Sturmian bounds for He₂H₆⁹⁺ as a bicapped trigonal antiprism

Nuclei 1–3 (charge 1) are at height z = 0.6, 0.72 from the z axis, at azimuths 0°, 120° and 240°; nuclei 4–6 (charge 1) are at height z = −0.6, 0.72 from the z axis, at azimuths 60°, 180° and 300°; nucleus 7 (charge 2) is at (0,0,1.56); nucleus 8 (charge 2) is at (0,0,−1.56). They are held fixed. An electron in ℝ³, at distances r₁, …, r₈ from them, has H = −½Δ − 1/r₁ − … − 1/r₆ − 2/r₇ − 2/r₈ in atomic units. We enclose its ground energy E.

Bounds are rounded outwards (lower ones down, upper ones up), and the ratios Mv/v up for E's lower bound and down for its upper one. Gaps and percentages of −E come from the printed bounds.

The point group D₃d makes the sites within {1–6} and {7,8} equivalent. The table gives the distances Rᵢⱼ, the potential of the other charges Zⱼ, and ⟨H⟩ (rounded up) in each nucleus's own 1s orbital. Distances, overlaps and matrices are shown rounded, but used unrounded.
site | to 1 | to 2 | to 3 | to 4 | to 5 | to 6 | to 7 | to 8 | Σ Zⱼ/Rᵢⱼ | 1s energy
1 | 0 | 1.25 | 1.25 | 1.40 | 1.87 | 1.40 | 1.2 | 2.28 | 6.11 | −5.70
7 | 1.2 | 1.2 | 1.2 | 2.28 | 2.28 | 2.28 | 0 | 3.12 | 4.46 | −6.38
Site 7 gives E ≤ −6.38, and merging all 10 units of charge gives E ≥ −50.

In the inner product of −½Δ + k²/2, k/rᵢ = Σₙ Pᵢₙ/n, where Pᵢₙ projects on the n² Sturmians of shell n about site i (hydrogen orbitals, all with exponent k). So H ≥ −k²/2 exactly when K = Σ ZᵢPᵢₙ/n is at most k (Birman–Schwinger). Past shell N, replacing 1/n by 1/(N+1) raises K and gives a lower bound on E, while replacing it by 0 gives an upper bound. As Σₙ Pᵢₙ = 1, either leaves a finite matrix.

For N = 1, K ≤ 5 + ½Σ ZᵢPᵢ₁, and that sum's nonzero eigenvalues are those of Mᵢⱼ = S(Rᵢⱼ)Zⱼ, with the overlap S(R) = (1+kR)e^(−kR). For a positive v, the top one lies between the least and greatest (Mv)ᵢ/vᵢ (Collatz–Wielandt). At k = 6.1, S(1.2) = 0.0055, S(1.25) = 0.0043, S(1.40) = 0.0019 and the rest are under 0.0005. With v = 1 the greatest ratio is 2.017. So K ≤ 5 + 2.017/2 ≤ 6.1, and E ≥ −18.605.
For the upper bound, K ≥ Σ ZᵢPᵢ₁. At k = 2.4, S(1.2) = 0.218, S(1.25) = 0.200, S(1.40) = 0.152, S(1.87) = 0.061, S(2.28) = 0.027 and S(3.12) = 0.0048. Here are M, with its columns summed over equivalent sites, and a v:
M | 1–6 | 7,8 | v | Mv/v
1 | 1.765 | 0.490 | 2 | 2.500
7 | 0.736 | 2.010 | 3 | 2.499
So K reaches 2.499 ≥ 2.4, and E ≤ −2.88.

More shells, with k tuned, give these bounds in interval arithmetic. Only functions invariant under D₃d are needed, as the ground state is positive.
N | functions | tail 10/(N+1) | lower | upper | gap/(−E) | time
1 | 2 | 5 | −18.1 | −3.0 | 203% | 20 ms
2 | 7 | 10/3 | −11.0 | −4.6 | 86% | 20 ms
3 | 16 | 5/2 | −8.50 | −5.97 | 34% | 20 ms
4 | 31 | 2 | −7.75 | −6.81 | 13% | 20 ms
6 | 83 | 10/7 | −7.49 | −7.32 | 2.3% | 50 ms
8 | 174 | 10/9 | −7.456 | −7.402 | 0.73% | 0.1 s
12 | 514 | 10/13 | −7.442 | −7.425 | 0.23% | 0.4 s
16 | 1137 | 10/17 | −7.4383 | −7.4311 | 0.097% | 1.5 s
19 | 1841 | 1/2 | −7.4373 | −7.4328 | 0.061% | 7.2 s
From N = 12 to 19 the gap falls like N^−2.9. The upper bound passes site 7's −6.38 by N = 4. An uncertified Ritz calculation in 398 Gaussians gives −7.4356.

A cut only misprices the weight beyond it. Here, uncertified, are the N = 19 trial state's weights ⟨Pᵢₙ⟩ in percent, the Gaussians' ⟨1/rᵢ⟩ = −∂E/∂Zᵢ, and the same derivative of the N = 2 lower bound.
site | n=1 | 2 | 3 | 4 | 5 | 6 | n>6 | ⟨1/rᵢ⟩ | at N=2
1 | 10.4 | 25.8 | 31.5 | 19.2 | 7.4 | 2.6 | 3.1 | 0.931 | 1.54
7 | 10.5 | 14.1 | 20.0 | 20.2 | 14.7 | 9.9 | 10.6 | 0.806 | 3.04
So ⟨−½Δ⟩ ≈ −7.436 + 6×0.931 + 4×0.806 ≈ 1.4. Cutting only some sites from 12 shells to 2 drops the lower bound from −7.442 to −8.936 for {1–6} (20% of −E) and −8.245 for {7,8} (11%).